Completing the square for LiH₅⁷⁺ as a square bipyramid

Nuclei 1–4 (charge 1) are at height z = 0, 0.35 from the z axis, at azimuths 0°, 90°, 180° and 270°; nucleus 5 (charge 3) is at (0,0,0.4); nucleus 6 (charge 1) is at (0,0,−0.4). They are held fixed. An electron in ℝ³, at distances r₁, …, r₆ from them, has H = −½Δ − 1/r₁ − 1/r₂ − 1/r₃ − 1/r₄ − 3/r₅ − 1/r₆ in atomic units. We bound its ground energy E from below by an inequality that holds point by point.

Bounds are rounded outwards (lower ones down, upper ones up), and the proved floor on W also leaves a small margin. Gaps, and the percentages of them closed, come from the printed numbers.

For any real vector field F, ‖∇ψ + Fψ‖² ≥ 0 shows that E is at least the infimum of W = V + ½div F − ½|F|², V being H's potential. With unit vectors uᵢ pointing away from the nuclei, div uᵢ = 2/rᵢ. So F = u₁ + u₂ + u₃ + u₄ + 3u₅ + u₆ cancels V exactly, but reaches |F| = 8 far away and proves only E ≥ −32.

The point group C₄v makes the sites within {1–4} equivalent. The distances are
site | to 1 | to 2 | to 3 | to 4 | to 5 | to 6
1 | 0 | 0.495 | 0.7 | 0.495 | 0.532 | 0.532
5 | 0.532 | 0.532 | 0.532 | 0.532 | 0 | 0.8
6 | 0.532 | 0.532 | 0.532 | 0.532 | 0.8 | 0

Keep those cusps but let F = Σ fᵢuᵢ weaken with tᵢ = rᵢ/(rᵢ + 0.5). Then V + ½div F = Σ [(fᵢ − Zᵢ)/rᵢ + ½uᵢ·∇fᵢ], Zᵢ being the charges. Tuning the coefficients, and then searching among round ones nearby, gives
f₁ = 1 − 2.1t₁ − 2.6t₁² + 0.6t₁(t₂+t₄) + 0.9t₁t₃ + 0.6t₁t₅ + 1.5t₁t₆,
f₅ = 3 − 0.9t₅ − 2.6t₅² + 1.2t₅(t₁+t₂+t₃+t₄) − 1.9t₅t₆,
f₆ = 1 − 0.2t₆ − 1.8t₆² − 0.3t₆(t₁+t₂+t₃+t₄) + 3t₆t₅,
and the others by symmetry. Far away every t is 1, so Σ fᵢ = 4×0.5 + 2.4 + 0.8 = 5.2 and W = −13.52. At some nearer points, in floating point, with W from the two rounded columns before it:
point | all tᵢ | all fᵢ | V + ½div F | ½F² | W
centroid | 0.41 0.41 0.41 0.41 0.44 0.44 | 0.43 0.43 0.43 0.43 2.59 0.93 | −12.647 | 1.379 | −14.026
midway 1–2 | 0.33 0.33 0.53 0.53 0.48 0.48 | 0.68 0.68 0.14 0.14 2.50 0.94 | −10.581 | 3.011 | −13.592
midway 1–5 | 0.35 0.47 0.53 0.47 0.35 0.56 | 0.68 0.38 0.17 0.38 2.76 0.61 | −11.218 | 2.180 | −13.398
midway 1–6 | 0.35 0.47 0.53 0.47 0.56 0.35 | 0.61 0.29 0.08 0.29 2.54 1.10 | −9.736 | 3.678 | −13.414
0.5 beyond 1, seen from the centroid | 0.50 0.65 0.71 0.65 0.65 0.65 | 0.69 0.28 0.06 0.28 2.45 0.89 | −3.959 | 9.458 | −13.417
At a nucleus W stays finite, but can depend on the direction of approach: −11.65 ± 1.21 at 1, −12.97 ± 0.98 at 5 and −11.70 ± 1.75 at 6. The lowest value that a search finds is −14.058, at the distances 0.50, 0.72, 0.72, 0.50, 0.27, 0.88 from the nuclei. Points prove nothing between them, so interval arithmetic covers space, up to symmetry, with about 70000 boxes, and proves W ≥ −14.07 in all of them and beyond. Hence E ≥ −14.07.

W is concave in the coefficients, so tuning them is a convex problem. The proved floors below come from unrounded coefficients, tuned with a penalty on their size and a margin far away to spare boxes; the last column is the optimum without those, on sample points and uncertified. If ten million boxes give no proof, the penalty is raised, and the table counts only the last try. Gaps are measured from the top of −13.6604 ≤ E ≤ −13.6548, which 16 Sturmian shells give in 3.2 s.
terms in fᵢ | coefficients | E ≥ | gap/(−E) | boxes | time | optimum
tᵢ | 3 | −19.4 | 42% | 2000 | 0.8 s | −19.3
up to tᵢ² | 6 | −17 | 24% | 10000 | 0.6 s | −16.9
up to tᵢ⁴ | 12 | −15.3 | 12% | 300000 | 1.6 s | −15.2
up to tᵢ², tᵢtⱼ | 14 | −14.05 | 2.9% | 200000 | 4.1 s | −14.00
up to tᵢ³, tᵢtⱼ | 17 | −13.82 | 1.2% | 800000 | 9.1 s | −13.81
up to tᵢ⁴, tᵢtⱼ, tᵢ²tⱼ, tᵢtⱼ² | 36 | −13.688 | 0.24% | 6000000 | 58 s | −13.680

From the optimum −16.9, two more powers of tᵢ close 52% of the gap, and the products tᵢtⱼ instead close 89%. Leaving out one product and its symmetric partners widens the fourth row's optimal gap by under a fifth for t₁t₂ (0.495 apart), t₁t₃ (0.7 apart), t₁t₅ (0.532 apart), t₁t₆ (0.532 apart) or t₅t₆ (0.8 apart).